Three lower bounds compared for a hindered plane rotor

(a) A plane rotor has H = −d²/dθ² + V with V = −cos θ − (1/20) cos 2θ, on 2π-periodic functions and in units of its rotational constant. E₀ is its lowest energy among states odd in θ. Bound E₀ by a solvable potential, by a factorization and by Temple's inequality.
(b) As in (a), with V = −cos θ − cos 2θ.

Bounds are rounded outwards (lower ones down, upper ones up), and energy variances are rounded up. Gaps, percentages and ratios of misses come from the rounded numbers as printed.

(a) Writing ψ = f(θ) sin θ turns H into −∇² + V on f, where ∇²f = f″ + 2f′ cot θ, with weight sin²θ, and V gains the constant 1. With c = cos θ ∈ [−1, 1] and the constant 1 included, V = −c²/10 − c + 21/20.

Without V, level n is n(n + 2). Since
  V + 1/20 = −c²/10 − c + 11/10 = (1 − c)(c/10 + 11/10) ≥ 0
min–max gives E₀ ≥ −1/20.

For real W(θ), integrating ‖f′ + Wf‖² by parts gives H = A†A + U, with A = d/dθ + W and U = V + div W − W², where div W = W′ + 2W cot θ. As A†A ≥ 0, E₀ ≥ inf U, and a number lies under U if the difference can be written with no negative term. With W = a sin θ, U = (a² − 1/10)c² + (3a − 1)c + 21/20 − a², and inf U is largest near a = 0.332. For W = (1/3) sin θ,
  div W = c and W² = 1/9 − c²/9
  U = c²/90 + 169/180
  U − 169/180 = c²/90 ≥ 0
so E₀ ≥ 169/180 > 0.9388.

Let E₁ be the next level in this sector. Without V, level n is n(n + 2). Since
  V + 1/20 = −c²/10 − c + 11/10 = (1 − c)(c/10 + 11/10) ≥ 0
min–max gives E₁ ≥ 3 − 1/20 = 59/20 > 17/6. If E₁ ≥ ρ, then (H − E₀)(H − ρ) ≥ 0, so a state of mean energy η < ρ and variance σ² gives Temple's bounds η − σ²/(ρ − η) ≤ E₀ ≤ η.

For f = 1 + c/3, (H − 1)f = −c³/30 − 13c²/30 + c/60 + 1/20. Averaging over the normalized measure, ⟨cⁿ⁺²⟩/⟨cⁿ⟩ = (n + 1)/(n + 4) and odd moments vanish, so ⟨c²⟩ = 1/4, ⟨c⁴⟩ = 1/8 and ⟨c⁶⟩ = 5/64. Then
  ‖f‖² = ⟨c²/9 + 2c/3 + 1⟩ = 1/36 + 1 = 37/36
  (f, (H − 1)f) = ⟨−c⁴/90 − 8c³/45 − 77c²/180 + c/30 + 1/20⟩ = −1/720 − 77/720 + 1/20 = −7/120
  ‖(H − 1)f‖² = ⟨c⁶/900 + 13c⁵/450 + 14c⁴/75 − 4c³/225 − 31c²/720 + c/600 + 1/400⟩ = 1/11520 + 7/300 − 31/2880 + 1/400 = 97/6400
so η = 1 + (−7/120)/(37/36) = 349/370 and σ² = (97/6400)/(37/36) − (21/370)² < 0.0116. Thus E₀ ≥ 349/370 − 0.0116/(17/6 − 349/370) > 0.9371.

So 0.9388 ≤ E₀ ≤ 0.9433, a gap of 0.23% of the height above the bottom of the well (1.99). Numerically (uncertified) E₀ ≈ 0.94182. On the same scale the lower bounds −0.0500, 0.9388 and 0.9371 miss it by 50%, 0.15% and 0.24%, and the upper by 0.074%. Here the factorization comes 0.00472/0.00302 ≈ 1.6 times closer than Temple's inequality.

(b) With c = cos θ ∈ [−1, 1] and the constant 1 included, V = −2c² − c + 2.

Without V, level n is n(n + 2). Since
  V + 1 = −2c² − c + 3 = (1 − c)(2c + 3) ≥ 0
min–max gives E₀ ≥ −1.

With W = (bc + a) sin θ, U = b²c⁴ + 2abc³ + (a² − b² + 4b − 2)c² + (−2ab + 3a − 1)c − a² − b + 2, and inf U is largest near a = 0.386 and b = 0.481. For W = (c/2 + 2/5) sin θ,
  div W = 2c² + 6c/5 − 1/2 and W² = −c⁴/4 − 2c³/5 + 9c²/100 + 2c/5 + 4/25
  U = c⁴/4 + 2c³/5 − 9c²/100 − c/5 + 67/50
  U − 51/40 = c⁴/4 + 2c³/5 − 9c²/100 − c/5 + 13/200 = (1/4)(c² + 4c/5 − 1/2)² + 1/400 ≥ 0
so E₀ ≥ 51/40 = 1.275.

Without V, level n is n(n + 2). Since
  V + 1 = −2c² − c + 3 = (1 − c)(2c + 3) ≥ 0
min–max gives E₁ ≥ 3 − 1 = 2.

For f = 1 + c/3 + c²/3, (H − 1)f = −2c⁴/3 − c³ + 2c²/3 + c/3 + 1/3. Averaging over the normalized measure, ⟨cⁿ⁺²⟩/⟨cⁿ⟩ = (n + 1)/(n + 4) and odd moments vanish, so ⟨c²⟩ = 1/4, ⟨c⁴⟩ = 1/8, ⟨c⁶⟩ = 5/64 and ⟨c⁸⟩ = 7/128. Then
  ‖f‖² = ⟨c⁴/9 + 2c³/9 + 7c²/9 + 2c/3 + 1⟩ = 1/72 + 7/36 + 1 = 29/24
  (f, (H − 1)f) = ⟨−2c⁶/9 − 5c⁵/9 − 7c⁴/9 − 2c³/3 + 8c²/9 + 4c/9 + 1/3⟩ = −5/288 − 7/72 + 2/9 + 1/3 = 127/288
  ‖(H − 1)f‖² = ⟨4c⁸/9 + 4c⁷/3 + c⁶/9 − 16c⁵/9 − 2c⁴/3 − 2c³/9 + 5c²/9 + 2c/9 + 1/9⟩ = 7/288 + 5/576 − 1/12 + 5/36 + 1/9 = 115/576
so η = 1 + (127/288)/(29/24) = 475/348 and σ² = (115/576)/(29/24) − (127/348)² < 0.0321. Thus E₀ ≥ 475/348 − 0.0321/(2 − 475/348) > 1.314.

So 1.314 ≤ E₀ ≤ 1.365, a gap of 1.5% of the height above the bottom of the well (3.36). Numerically (uncertified) E₀ ≈ 1.3571. On the same scale the lower bounds −1.000, 1.275 and 1.314 miss it by 70%, 2.4% and 1.3%, and the upper by 0.24%. Here Temple's inequality comes 0.0821/0.0431 ≈ 1.9 times closer than the factorization.